Barta bounds for the 2pπ level of LiH³⁺ at R = 3

An electron in ℝ³ has H = −½Δ − 3/r_A − 1/r_B in atomic units, with A and B fixed 3 apart. With ξ = (r_A+r_B)/3 and η = (r_B−r_A)/3, 2pπ is ρe^(iφ)f(ξ)g(η), in cylindrical ρ and φ, where f has no node and g has no node. We enclose its energy E without any integral.

Bounds are rounded outwards (lower ones down, upper ones up). Gaps come from the printed bounds.

The atomic ψ = ρe^(iφ)exp(−(3/2)r_A) has Hψ/ψ = −9/8 − 1/r_B, which has no floor. With both cusps, ρe^(iφ)exp(−(3/2)r_A − (1/2)r_B) has Hψ/ψ = −5/4 − (3/4)cos θ, where AB subtends θ at the electron, so −2 ≤ E ≤ −1/2.

For E = −(2/9)p², 2r_Ar_B(H−E) acts on fg as the sum of
X = −(ξ²−1)∂² − 4ξ∂ + p²(ξ²−1) − 12ξ and Y = −(1−η²)∂² + 4η∂ + p²(1−η²) − 6η.
X's lowest eigenvalue α and Y's lowest β grow with p and cancel at 2pπ, so α + β ≥ 0 at some p proves E ≥ −(2/9)p². By Barta's inequality they lie within the ranges of Xf/f and Yg/g for positive trial functions.

From below, take p = 2.59, t = (ξ−1)/(ξ+1) in [0,1), and f = (ξ+1)^(0.32) e^(−2.59ξ)h(t). Then Xf/f has the term (5.18×2.32 − 12)ξ ≥ 0.0176, and the rest is −2.298 − 0.422t − [t(1−t)²h″ + (2 − 11.72t − 0.64t²)h′]/h. Put h = exp(∫v dt) with v = 0.03. That makes the rest
−2.358 − 0.072t + 0.021t² − 0.0009t³,
which runs from −2.358 at t = 0 to −2.409 at 1. Adding the ξ term's 0.0176, α ≥ −2.40.
Put g = exp(∫v dη) with v = 1.58 + 0.7η. Then Yg/g = 6.708 − 6η − 6.708η² − (1−η²)(3.196 + 2.212η + 0.49η²) + 4η(1.58 + 0.7η)
= 3.512 − 1.892η − 1.202η² + 2.212η³ + 0.49η⁴,
whose turning and end values are 2.480 at η = −1, 3.947 at −0.40, 2.468 at 0.66 and 3.120 at 1. So β ≥ 2.46, α + β ≥ 0.06, and E ≥ −(2/9)(2.59)² ≥ −1.491. Here and below, coefficients are shown rounded, but each step and value uses the exact ones.

From above, take p = 2.53, and f = (ξ+1)^(0.37) e^(−2.53ξ)h(t). Then Xf/f has the term (5.06×2.37 − 12)ξ ≤ −0.0078, and the rest is −2.6122 − 0.5069t − [t(1−t)²h″ + (2 − 11.38t − 0.74t²)h′]/h. Put h = exp(∫v dt) with v = 0.04. That makes the rest
−2.6922 − 0.0533t + 0.0328t² − 0.0016t³,
whose turning and end values are −2.6922 at t = 0, −2.7148 at 0.87 and −2.7143 at 1. Adding the ξ term's −0.0078, α ≤ −2.700.
Put g = exp(∫v dη) with v = 1.94 + 0.21η. Then Yg/g = 6.4009 − 6η − 6.4009η² − (1−η²)(3.9736 + 0.8148η + 0.0441η²) + 4η(1.94 + 0.21η)
= 2.4273 + 0.9452η − 1.6314η² + 0.8148η³ + 0.0441η⁴,
whose turning and end values are −0.9200 at η = −1, 2.5984 at 0.44, 2.5746 at 0.81 and 2.6000 at 1. So β ≤ 2.600, α + β ≤ −0.1, and E ≤ −(2/9)(2.53)² ≤ −1.422.

At p = 2.59, α's floor −2.40 becomes −2.71 without the coefficient 0.03. At p = 2.59, β's floor 2.46 becomes −3.20 without the coefficient 1.58 and −0.32 without the coefficient 0.7. Without (ξ+1)^(0.32), Xf/f would fall like −1.64ξ and give no bound.

Tuning p and the polynomials in the two exponents, of the listed degrees in t and η, gives these bounds on E. It starts from a fit to the finite-difference results below. The slack is how far the floors lie under α and β at the true p.
degrees | lower | upper | gap/(−E) | slack under α, β | time
0, 0 | −3.95 | −0.86 | 214% | 0.4, 9 | 6 ms
0, 1 | −2.01 | −1.41 | 42% | 0.4, 3 | 50 ms
1, 2 | −1.475 | −1.435 | 2.8% | 0.0003, 0.3 | 80 ms
1, 3 | −1.4470 | −1.4401 | 0.48% | 0.0003, 0.04 | 80 ms
2, 4 | −1.44214 | −1.44150 | 0.044% | 8×10⁻⁶, 0.003 | 0.1 s
3, 6 | −1.441788 | −1.441738 | 0.0035% | <10⁻⁶, 0.0001 | 0.2 s
4, 8 | −1.4417723 | −1.4417699 | 0.00017% | <10⁻⁶, 1×10⁻⁵ | 0.2 s

Finite differences, uncertified, give E ≈ −1.44177 and α = −β ≈ −2.606. At degree 2, the best Yg/g touches its floor at −1.00 (weight 0.08) and 0.66 (weight 0.92), the weights being the Lagrange multipliers of the search for the highest floor. As a distribution these have ⟨η⟩ = 0.53 and ⟨η²⟩ = 0.48, against the true 0.58 and 0.42.